Moment hierarchy for the spin-1/2 XY model on a 1/7-depleted honeycomb lattice, J = (1, 1, 1)

Spins 1/2 with Pauli matrices X, Y, Z sit on an infinite honeycomb lattice with 1/7 of its sites removed. Its 2D cell has twelve sites (A1 to A6, B1 to B6), and B6(−1,0) is B6 shifted by (−1,0) cells. Each cell's 15 bonds form three symmetry classes:
class 1, J₁ = 1: A1–B1, A2–B2, A3–B3, A4–B4, A5–B6(−1,0), A6–B5 (making dimers)
class 2, J₂ = 1: A1–A2, A1–A6, A2–A3, A3–A4, A4–A5, A5–A6 (making hexagons)
class 3, J₃ = 1: B1–B4(1,−1), B2–B6, B3–B5(0,1) (making dimers)
H = Σ J (XᵢXⱼ + YᵢYⱼ) counts each bond once. Bound the ground-state energy per site, e.

Bounds and proved ranges are rounded outwards (lower ends down, upper ends up). Gaps and percentages come from the printed numbers.

Let t₁, t₂, t₃ be the means of ⟨XX + YY⟩ over each class. Then e = 0.5 t₁ + 0.5 t₂ + 0.25 t₃. Averaged over spin rotations about z, a bond has ⟨XX⟩ = ⟨YY⟩ = t/2. Squares give a first bound. Products are symmetrized, so that anticommuting strings cancel, and a string outside H is bounded by ±1.
Call A1 site 0 and B1, A2, A6 sites 1 to 3, with T₁ = X₀X₁+Y₀Y₁ and T₂ = X₀X₂+X₀X₃+Y₀Y₂+Y₀Y₃. For V = 4.4 + T₁ + 0.9 T₂,
  0 ≤ V² = 19.36 + 8.8 T₁ + 7.92 T₂ + T₁² + 1.8 T₁T₂ + 0.81 T₂².
On average T₁ = t₁, T₂ = 2t₂, T₁² ≤ 4, T₁T₂ ≤ 4 and T₂² ≤ 12, so 8.8 t₁ + 15.84 t₂ ≥ −40.28.
Call B1 site 0 and A1, B4(1,−1) sites 1 to 2, with T₁ = X₀X₁+Y₀Y₁ and T₂ = X₀X₂+Y₀Y₂. For V = 3.2 + 0.8 T₁ + T₂,
  0 ≤ V² = 10.24 + 5.12 T₁ + 6.4 T₂ + 0.64 T₁² + 1.6 T₁T₂ + T₂².
On average T₁ = t₁, T₂ = t₃, T₁² ≤ 4, T₁T₂ ≤ 2 and T₂² ≤ 4, so 5.12 t₁ + 6.4 t₃ ≥ −20.
Multiplying by 0.03157 and 0.03906 and adding gives e ≥ −2.05284 + R, with the remainder R = 0.0222 t₁ − 0.00007 t₂ + 0.00002 t₃ (rounded away from zero). Since t₁ ≥ −2, t₂ ≤ 2 and t₃ ≥ −2, R ≥ −0.04458. So e ≥ −2.0975.

Any state bounds e from above. These repeat a unit along the given cell vectors, perhaps with commuting or disjoint gates on top, so that interval arithmetic can evaluate them on the infinite lattice.
optimized unit | repeated by | e ≤
twelve unentangled spins | (1,0) (0,1) | −1.25 + 10⁻⁶
twelve spins with 15 commuting gates exp(−iθSᶻSᶻ), one a bond, in local axes | (1,0) (0,1) | −1.4347
one 12-site cluster | (1,0) (0,1) | −1.4210
one 13-site and one 11-site cluster joined by six 4-site gates | (1,0) (1,−2) | −1.4680

The matrix ⟨P†Q⟩ over any list of operators is positive semidefinite in every state. A ground state averaged over symmetries keeps its energy, so entries can be equated under translations and 6 point operations, and many vanish or coincide by spin symmetries and time reversal. Optimizing over the remaining entries, or moments, is a semidefinite program, whose dual certificate is verified in interval arithmetic. Lists are centred on A1 and B1, with 1 included, and reach is the sum of an operator's sites' distances from the centre, in bonds. For example, with A1, B1, A2, A6 as sites 0 to 3, the matrix's real part includes
P \ Q | X₀ | X₁ | X₂ | iZ₀Y₂ | iZ₀Y₃
X₀ | 1 | (1/2)t₁ | (1/2)t₂ | (1/2)t₂ | (1/2)t₂
X₁ | (1/2)t₁ | 1 | ⟨X₁X₂⟩ | 0 | 0
X₂ | (1/2)t₂ | ⟨X₁X₂⟩ | 1 | −⟨Z₀Z₂⟩ | 0
iZ₀Y₂ | (1/2)t₂ | 0 | −⟨Z₀Z₂⟩ | 1 | ⟨Y₂Y₃⟩
iZ₀Y₃ | (1/2)t₂ | 0 | 0 | ⟨Y₂Y₃⟩ | 1

rung | operators added (how many at each centre) | moments | e ≥ | relative gap to −1.4680 | uncertified t₁, t₂, t₃ | seconds
1 | X, Y, Z to reach 1 (12+9); H's own bond strings to reach 1 (6+4) | 14 | −1.7678 | 20% | −1.41, −1.41, −1.41 | <0.1
2 | X, Y, Z to reach 4 (66+63); H's own bond strings to reach 5 (30+22) | 264 | −1.7678 | 20% | −1.41, −1.41, −1.41 | <0.1
3 | other Pauli strings on bonds to reach 3 (56+35) | 436 | −1.5491 | 5.5% | −1.22, −1.16, −1.42 | 0.1
4 | products of spins two steps apart to reach 2 (72+36) | 862 | −1.5334 | 4.5% | −1.19, −1.16, −1.43 | 0.5
5 | three-spin products to reach 2 (81+27) | 1247 | −1.5267 | 4.0% | −1.19, −1.15, −1.42 | 1
6 | X, Y, Z to reach 5 (99+93); H's own bond strings to reach 7 (44+42); other Pauli strings on bonds to reach 5 (105+77); products of spins two steps apart to reach 4 (162+99); three-spin products to reach 3 (216+108) | 4127 | −1.5061 | 2.6% | −1.17, −1.13, −1.41 | 16
Three-spin products live on connected triples.

Starting from rung 5's −1.5267, each group of operators is either dropped or extended by one shell, and the extensions' gains were used to choose rung 6:
operators | e ≥ if dropped | next reach (how many) | moments | e ≥ if extended
X, Y, Z | −1.5582 | 5 (99+93) | 1814 | −1.5209
H's own bond strings | −1.5272 | 7 (44+42) | 1505 | −1.5253
other Pauli strings on bonds | −1.5453 | 5 (105+77) | 1735 | −1.5183
products of spins two steps apart | −1.5344 | 4 (162+99) | 2176 | −1.5202
three-spin products | −1.5334 | 3 (216+108) | 1610 | −1.5205
Dropping X, Y, Z costs most, 0.0315 or 54% of that rung's gap. Of the extensions that were run, that of other Pauli strings on bonds gains most, 0.0084 or 14% of that rung's gap.

Rung 6 raises the −2.0975 worked out above to −1.5061, with a separate certificate that isn't printed. So −1.5061 ≤ e ≤ −1.4680, which is 0.2180 to 0.2561 below the unentangled state's −1.25. Quantum Monte Carlo on 768 sites at temperature 1/10 gives an uncertified −1.4736 ± 0.0003, 85% of the way from the lower bound to the upper. Minimizing and maximizing a mean under rung 5 and e ≤ −1.4680 bounds it too.
symmetry-averaged mean | rung 6, uncertified | best trial state | proved range
t₁ | −1.174 | −1.155 | −1.566 to −0.774
t₂ | −1.131 | −1.105 | −1.286 to −0.851
t₃ | −1.414 | −1.352 | −1.780 to −0.901
XX on A1–A3 (2 steps) | 0.412 | not run | 0.142 to 0.566
XX on A1–B2 (2 steps) | 0.402 | not run | 0.218 to 0.563
XX on A1–A4 (3 steps) | −0.400 | not run | −0.641 to 0.052
XX on A1–B3(0,−1) (3 steps) | −0.388 | not run | not run
XX on A1–B4 (4 steps) | 0.386 | not run | not run

At other values of J₃, rung 5 and a state with commuting gates, its repeating unit and angles chosen afresh for each row, give these bounds, beside the rung's uncertified means:
J₃ | e ≥ | e ≤ | relative gap | t₁ | t₂ | t₃ | XX on A1–A3
0.25 | −1.2999 | −1.2253 | 6.1% | −1.46 | −1.02 | −0.98 | 0.37
0.5 | −1.3665 | −1.2868 | 6.2% | −1.38 | −1.07 | −1.14 | 0.40
0.75 | −1.4419 | −1.3566 | 6.3% | −1.29 | −1.11 | −1.28 | 0.41
1.25 | −1.6190 | −1.5202 | 6.5% | −1.11 | −1.18 | −1.52 | 0.43
1.5 | −1.7164 | −1.6122 | 6.5% | −1.04 | −1.20 | −1.59 | 0.43
2 | −1.9212 | −1.8116 | 6.0% | −0.93 | −1.23 | −1.68 | 0.44